Electron capture from Li²⁺ (n = 4) into Na¹⁰⁺ (n = 11)

An electron in ℝ³ has H = −½Δ − 11/r_A − 3/r_B in atomic units, with A and B fixed R apart. In ξ = (r_A+r_B)/R and η = (r_B−r_A)/R, the level 14rσ of NaLi¹³⁺ has axial angular momentum m = 0, no node in ξ and 13 nodes in η, and 15tσ has one more in η (the names are those of the united atom). How close do their energies E come for 30 ≤ R ≤ 50?

Bounds are rounded outwards (lower ones down, upper ones up). Percentages and the tables' bounds on the gap come from the printed numbers.

A's n = 11 parabolic state with n₁ = 0, n₂ = 10 has E ≈ −1/2 − 3/R − 45/R² − 720/R³, and B's n = 4 state with n₂ = 3 has E ≈ −9/32 − 11/R − 66/R² − 1144/(3R³). To order 1/R these uncertified curves meet at 8/(7/32) = 36.6, and with all their terms at 38.0. Their combinations have 10 + 3 = 13 or 14 nodes in η.

With E = −2p²/R², 2r_Ar_B(H−E) is the sum of X = −∂(ξ²−1)∂ + p²(ξ²−1) − 14Rξ on ξ > 1 and Y = −∂(1−η²)∂ + p²(1−η²) − 8Rη on |η| < 1. Both levels use X's lowest eigenvalue α, with Y's 14th or 15th β. Those never coincide, so 14rσ and 15tσ can't cross. As α + β grows with p and vanishes at a level, the level is above a trial energy exactly when α + β > 0 there. On Laguerre and Legendre series, X and Y are diagonal plus a sum of squares. Dropping the squares beyond a cut gives exact floors under α and β, and zeroing the coefficients beyond it gives ceilings.
At R = 38.5 and p = 21.6, 14rσ has α ≤ −509 and β ≤ 504, so α + β ≤ −5, and 15tσ has α ≥ −509.4 and β ≥ 511.6, so α + β ≥ 2.2. In Y, 466.6(1−η²) − 308.0η crests at η = −0.33 with the value 517.4, 13.4 above 14rσ's β ≈ 504.0, so the electron has to tunnel from B to A.

At 38.5, cuts at N Laguerre and L Legendre terms give:
N | L | 14rσ | 15tσ | apart by at least | time
2 | 20 | [−2.08, −0.59] | [−1.47, −0.53] | overlap | 20 ms
3 | 23 | [−1.23, −0.62] | [−0.97, −0.57] | overlap | 10 ms
3 | 26 | [−0.811, −0.630] | [−0.745, −0.607] | overlap | 10 ms
3 | 29 | [−0.650, −0.635] | [−0.628, −0.621] | 0.007 | 10 ms
3 | 32 | [−0.6396, −0.6381] | [−0.6253, −0.6242] | 0.0128 | 80 ms
4 | 35 | [−0.6385, −0.6384] | [−0.6244, −0.6243] | 0.014 | 20 ms

From 30 to 50 the two trade places. The last column has each one's probability (uncertified) of being on B's side of the crest in Y's potential.
R | 14rσ | 15tσ | gap ≤ | on B
30 | [−0.743, −0.742] | [−0.671, −0.670] | 0.073 | 0.56, 0.34
36 | [−0.666, −0.665] | [−0.643, −0.642] | 0.024 | 0.51, 0.44
38.5 | [−0.63841, −0.63840] | [−0.62433, −0.62432] | 0.0141 | 0.20, 0.74
41 | [−0.622, −0.621] | [−0.602, −0.601] | 0.021 | 0.02, 0.93
45 | [−0.604, −0.603] | [−0.567, −0.566] | 0.038 | <0.01, 0.98
50 | [−0.588, −0.587] | [−0.534, −0.533] | 0.055 | <0.01, >0.99

A table says nothing between its rows, but the product RE falls as R grows, by the virial theorem. So on a stretch [x, y] the gap is at least (y × 15tσ's floor at y − x × 14rσ's ceiling at x)/y. For instance,
on [46, 50], (46×0.599 − 50×0.534)/50 ≥ 0.0170;
on [43.4, 46], (43.4×0.609 − 46×0.56)/46 ≥ 0.0145;
on [41.7, 43.4], (41.7×0.617 − 43.4×0.58)/43.4 ≥ 0.0128;
on [39, 39.66], (39×0.6342 − 39.66×0.614)/39.66 ≥ 0.00964;
on [38.4, 39], (38.4×0.6393 − 39×0.62)/39 ≥ 0.00946;
on [37.76, 38.4], (37.76×0.6454 − 38.4×0.6252)/38.4 ≥ 0.00944;
on [31.4, 33.5], (31.4×0.726 − 33.5×0.658)/33.5 ≥ 0.0224;
on [30, 31.4], (30×0.742 − 31.4×0.668)/31.4 ≥ 0.0409.
13 stretches prove a gap of at least 0.00800, 29 stretches (0.8 s) prove 0.0130, and 56 stretches (1.5 s) prove 0.0138. So the least gap is in [0.0138, 0.0141], which fixes it to 2.2%; its top end is 5.0% of Li²⁺'s n = 4 binding energy.

The slopes of the two series differ by 8/R² + 42/R³ − 1016/R⁴ = 0.00567 at R = 38.5. With that, Landau–Zener theory (no bound) gives even odds of capture in one passage at the radial speed π(0.0141)²/(2 ln 2 × 0.00567) = 0.079.